Two qubits with Heisenberg exchange, and two modes with transverse coupling

With Pauli matrices X, Y, Z and untruncated oscillators a and b, in units of a's quantum,
H = 0.25(Z₁ + Z₂) + 0.5(X₁X₂ + Y₁Y₂ + Z₁Z₂) + a†a + 0.5b†b + 0.5(X₁ − X₂)(a + a†) + 0.5(X₁ + X₂)(b + b†).
Bound the ground energy E from below, by sums of squares and by constraints on the ground state's moments.

Bounds are rounded outwards (lower ones down, upper ones up). Gaps and percentages come from the printed numbers, unless stated otherwise.

H is real and commutes with Z₁Z₂(−1)^(a†a + b†b) and the relabelling (2 → 1, 1 → 2, a → −a). A Ritz state with up to 10 quanta gives E ≤ −1.94877361, which is S ≈ 0.449 below the uncoupled level at −1.500. Dropping the squares A†A with A = 0.5(X₁ − X₂) + a and 0.5A†A with A = X₁ + X₂ + b leaves −1.5 + 0.25(Z₁ + Z₂) + 0.5(Y₁Y₂ + Z₁Z₂), so E ≥ −2.5000, a gap of 1.2 S.

Any other squares A†A may be dropped too, if what remains acts on the qubits alone. Letting A combine a, a†, b, b† and qubit operators of the same symmetry gives −2.0482, closing 82% of that gap. Further terms in A, the best pair first, with the runners-up in brackets:
Z₁Z₂a and Z₁Z₂a†: −1.9794, 94% closed (in their place, the pair with Y₁Y₂a would reach about −1.9824 and that with X₁X₂b −2.0430).
(Z₁a − Z₂a) and (Z₁a† − Z₂a†): −1.9714, 96% closed (in their place, the pair with (i(X₁Y₂a − Y₁X₂a)) would reach about −1.9714 and that with X₁X₂b −1.9730).

Pruned and rounded, such a certificate is H = R + Σ Qᵢⱼvᵢ†vⱼ, with Q positive semidefinite and given by its lower triangle:
v = (X₁ − X₂, i(Y₁ − Y₂), X₁Z₂ − Z₁X₂, i(Y₁Z₂ − Z₁Y₂), a, a†, Z₁Z₂a, Z₁Z₂a†),
Q = [0.173; −0.033, 0.02; 0.023, −0.017, 0.02; −0.136, 0.023, −0.033, 0.173; 0.192, −0.019, −0.019, −0.058, 0.457; 0.058, −0.019, 0.019, −0.058, 0, 0.043; −0.058, −0.019, −0.019, 0.192, 0.043, 0, 0.457; −0.058, 0.019, −0.019, 0.058, 0, −0.043, 0, 0.043].
v = (X₁ + X₂, b),
Q = [0.501; 0.5, 0.5].
Expanding reproduces H's terms with oscillators, here up to adjoints and relabelling:
X₁a: 0.192 + 0.058 + 0.192 + 0.058 = 0.5
X₁b: 0.5
a†a: 0.457 + 0.043 + 0.457 + 0.043 = 1
b†b: 0.5
iY₁a: 0.019 − 0.019 + 0.019 − 0.019 = 0
X₁Z₂a: −0.019 + 0.019 − 0.019 + 0.019 = 0
iY₁Z₂a: 0.058 − 0.058 + 0.058 − 0.058 = 0
Z₁Z₂a†a: 2·0.043 − 2·0.043 = 0
What remains is R = −1.86 + 0.026(Z₁ + Z₂) + 0.122X₁X₂ + 0.036Y₁Y₂ − 0.026Z₁Z₂, whose lowest eigenvalue gives E ≥ −1.992. This short version closes 92% of the first gap.

Allowing every A that is linear in the oscillators is the same as minimizing ⟨H⟩ over moments of degree 2 with all ⟨A†A⟩ ≥ 0, and gives −1.9706. An eigenstate also has ⟨[H, O]⟩ = 0, which that optimum violates. Of the most violated cases, these four gain most, with shares from unrounded bounds:
[H, X₁a] = −0.5 + 0.5X₁X₂ − X₁a + 0.5iY₁a + i(Y₁Z₂a − Z₁Y₂a) has the mean 0.079. Imposed alone, it closes 19% of what is left.
[H, iY₁Z₂a] = −0.5(Y₁Y₂ + Z₁Z₂) + X₁a − X₂a + 0.5X₁Z₂a − iY₁Z₂a − Y₁Y₂a² − Y₁Y₂a†a − Z₁Z₂a² − Z₁Z₂a†a + Y₁Y₂ab + Y₁Y₂b†a − Z₁Z₂ab − Z₁Z₂b†a has the mean 0.079. Imposed alone, it closes 1.6% of what is left.
[H, X₁Z₂a] = −0.5Z₂ + 0.5iX₁Y₂ + i(Y₁a − Y₂a) − X₁Z₂a + 0.5iY₁Z₂a + i(X₁Y₂a² + X₁Y₂a†a − X₁Y₂ab − X₁Y₂b†a) has the mean −0.011. Imposed alone, it closes under 1% of what is left.
[H, X₁X₂a²] = X₁a − X₂a − 2X₁X₂a² + 0.5i(X₁Y₂a² + Y₁X₂a²) has the mean −0.010. Imposed alone, it closes under 1% of what is left.
A ground state has ⟨O†[H, O]⟩ ≥ 0 as well, since O cannot lower its energy. The cases that limit the fourth moments are
O = a²: ⟨X₁a†²a − X₂a†²a + 2a†²a²⟩ ≤ 0.
O = ab: ⟨0.5(X₁a†b†a + X₂a†b†a + X₁a†b†b − X₂a†b†b) + 1.5a†b†ab⟩ ≤ 0.
O = b²: ⟨X₁b†²b + X₂b†²b + b†²b²⟩ ≤ 0.

In the table O runs over the products whose commutator fits the degree, and ⟨Oᵢ†[H, Oⱼ]⟩ is a positive matrix.
constraints | moments | lower bound | gap/S | time
degree 2: squares | 38 | −1.9706 | 0.049 | 20 ms
and [H, O] | 38 | −1.9549 | 0.014 | 20 ms
and O†[H, O] | 38 | −1.9542 | 0.012 | 40 ms
degree 4: squares alone | 157 | −1.9706 | 0.049 | 90 ms
and O†[H, O] for O = a², ab, b² | 157 | −1.94976 | 0.0022 | 80 ms
and [H, O] | 157 | −1.94903 | 5.7e-4 | 90 ms
and O†[H, O] | 157 | −1.94877366 | 1.1e-7 | 0.7 s
Squares of degree 4 alone gain nothing, as their quartic terms cannot cancel. The solver's residuals are bounded with the ground state's ‖aᵏψ‖ ≤ 1 and ‖bᵏψ‖ ≤ 2ᵏ, which follow from taking those powers for O. Maximizing ⟨H⟩ under the last row's constraints gives E ≤ −1.948730 with no trial state.

With ⟨H⟩ held below the Ritz bound, the sixth row encloses these moments of the equal mixture of ground states:
moment | first row's optimum (uncertified) | proved
⟨Z₁⟩ | −0.050 | [−0.0499, −0.0493]
⟨X₁X₂⟩ | −0.991 | [−0.992, −0.989]
⟨Y₁Y₂⟩ | −0.650 | [−0.674, −0.672]
⟨Z₁Z₂⟩ | −0.643 | [−0.667, −0.665]
⟨X₁a⟩ | −0.648 | [−0.585, −0.582]
⟨X₁b⟩ | −0.002 | [−0.003, −0.001]
⟨a²⟩ | 0.648 | [0.582, 0.585]
⟨a†a⟩ | 0.497 | [0.410, 0.413]
⟨b†b⟩ | 0.002 | [0.000, 0.004]